Moment hierarchy for a compass–Heisenberg-type model on the maple-leaf lattice, K = (−1, −1, −1), J = −0.1

Spins 1/2 with Pauli matrices σ = (X, Y, Z) sit on the infinite maple-leaf lattice (3⁴.6). Its 2D cell has six sites (A1 to A6), and A4(0,−1) is A4 shifted by (0,−1) cells. Each cell's 15 bonds form three symmetry classes:
class 1, K₁ = −1: x-bonds A1–A2, A1–A6, A2–A6, A3–A4, A3–A5, A4–A5 (making triangles)
class 2, K₂ = −1: y-bonds A1–A4(0,−1), A2–A3, A5–A6(−1,0) (making dimers)
class 3, K₃ = −1: z-bonds A1–A3(0,−1), A1–A5(1,0), A2–A4(0,−1), A2–A5, A3–A6, A4–A6(−1,0) (making hexagons)
H = Σ K σᵞᵢσᵞⱼ + J Σ σᵢ·σⱼ counts each bond once, with J = −0.1. Here γ is the bond's own axis. Bound the ground-state energy per site, e.

Bounds and proved ranges are rounded outwards (lower ends down, upper ends up). Gaps and percentages come from the printed numbers.

Let k₁, k₂, k₃ be the means of ⟨σᵞσᵞ⟩ over each class and c₁, c₂, c₃ those of ⟨σ·σ⟩ over each class. Then e = −k₁ − 0.5 k₂ − k₃ − 0.1 c₁ − 0.05 c₂ − 0.1 c₃. One bond is diagonal in Bell states, with levels 1.3, 0.9, −1.1, −1.1. Term by term, e ≥ −(5/2) × 1.1 = −2.7500.

Any state bounds e from above. These repeat a unit along the given cell vectors, perhaps with commuting or disjoint gates on top, so that interval arithmetic can evaluate them on the infinite lattice.
optimized unit | repeated by | e ≤
six unentangled spins | (1,0) (0,1) | −1.25 + 10⁻⁶
six spins with 15 commuting gates exp(−iθSᶻSᶻ), one a bond, in local axes | (1,0) (0,1) | −1.3959
one 16-site and one 8-site cluster | (2,0) (1,2) | −1.3912
one 16-site and one 8-site cluster joined by four 4-site gates | (2,0) (1,2) | −1.4333

The matrix ⟨P†Q⟩ over any list of operators is positive semidefinite in every state. A ground state averaged over symmetries keeps its energy, so entries can be equated under translations and 6 point operations, and many vanish or coincide by spin symmetries and time reversal. Optimizing over the remaining entries, or moments, is a semidefinite program, whose dual certificate is verified in interval arithmetic. The list is centred on A1, with 1 included, and reach is the sum of an operator's sites' distances from the centre, in bonds. For example, with A1, A2, A4(0,−1), A3(0,−1) as sites 0 to 3, the matrix's real part includes
P \ Q | X₀ | X₁ | X₂ | iZ₀Y₂ | iZ₀Y₃
X₀ | 1 | k₁ | ⟨X₀X₂⟩ | k₂ | ⟨Y₀Y₃⟩
X₁ | k₁ | 1 | ⟨X₁X₂⟩ | 0 | 0
X₂ | ⟨X₀X₂⟩ | ⟨X₁X₂⟩ | 1 | −⟨Z₀Z₂⟩ | 0
iZ₀Y₂ | k₂ | 0 | −⟨Z₀Z₂⟩ | 1 | ⟨Y₂Y₃⟩
iZ₀Y₃ | ⟨Y₀Y₃⟩ | 0 | 0 | ⟨Y₂Y₃⟩ | 1

rung | operators added (how many) | moments | e ≥ | relative gap to −1.4333 | seconds
1 | X, Y, Z to reach 1 (18); H's own bond strings to reach 1 (15) | 24 | −1.6095 | 12% | <0.1
2 | X, Y, Z to reach 3 (90); H's own bond strings to reach 2 (27) | 282 | −1.6095 | 12% | <0.1
3 | other Pauli strings on bonds to reach 1 (30) | 282 | −1.5035 | 4.9% | 0.1
4 | products of spins two steps apart to reach 2 (135) | 1383 | −1.4962 | 4.4% | 1
5 | X, Y, Z to reach 8 (522); other Pauli strings on bonds to reach 4 (162); products of spins two steps apart to reach 3 (243) | 6801 | −1.4882 | 3.8% | 52

Starting from rung 4's −1.4962, each group of operators is either dropped or extended by one shell, and the extensions' gains were used to choose rung 5:
operators | e ≥ if dropped | next reach (how many) | moments | e ≥ if extended
X, Y, Z | −1.5256 | 4 (147) | 1509 | −1.4928
H's own bond strings | −1.4962 | 3 (63) | 2277 | −1.4962
other Pauli strings on bonds | −1.5251 | 2 (54) | 1545 | −1.4947
products of spins two steps apart | −1.5035 | 3 (243) | 3009 | −1.4961
Dropping X, Y, Z costs most, 0.0294 or 47% of that rung's gap. Of the extensions that were run, that of X, Y, Z gains most, 0.0034 or 5.4% of that rung's gap.

Rung 5 raises the −2.7500 found by hand to −1.4882, with a separate certificate that isn't printed. So −1.4882 ≤ e ≤ −1.4333, which is 0.1833 to 0.2382 below the unentangled state's −1.25. Diagonalizing 12 sites with periods (1,2) (1,0) gives an uncertified −1.4441. Minimizing and maximizing a mean under rung 4 and e ≤ −1.4333 bounds it too.
symmetry-averaged mean | rung 5, uncertified | best trial state | proved range
k₁ | 0.523 | 0.312 | 0.175 to 0.922
k₂ | 0.241 | 0.180 | −0.019 to 0.501
k₃ | 0.649 | 0.815 | not run
c₁ | 0.844 | 0.962 | not run
c₂ | 0.739 | 0.863 | not run
c₃ | 0.750 | 0.774 | 0.272 to 0.982

At other values of J, rung 4 and a state with commuting gates, its repeating unit and angles chosen afresh for each row, give these bounds, beside some of the rung's uncertified means:
J | e ≥ | e ≤ | relative gap | c₁ | c₂ | c₃
−0.7 | −2.8792 | −2.8206 | 2.1% | 0.98 | 0.96 | 0.95
−0.5 | −2.4005 | −2.3354 | 2.8% | 0.97 | 0.95 | 0.93
−0.3 | −1.9335 | −1.8579 | 4.1% | 0.95 | 0.91 | 0.88
0.1 | −1.2246 | −1.1618 | 5.4% | 0.61 | −0.25 | 0.13
0.3 | −1.1879 | −1.1770 | 0.93% | 0.94 | −0.76 | −0.66
0.7 | −1.3879 | −1.3743 | 0.99% | 0.92 | −1.10 | −1.26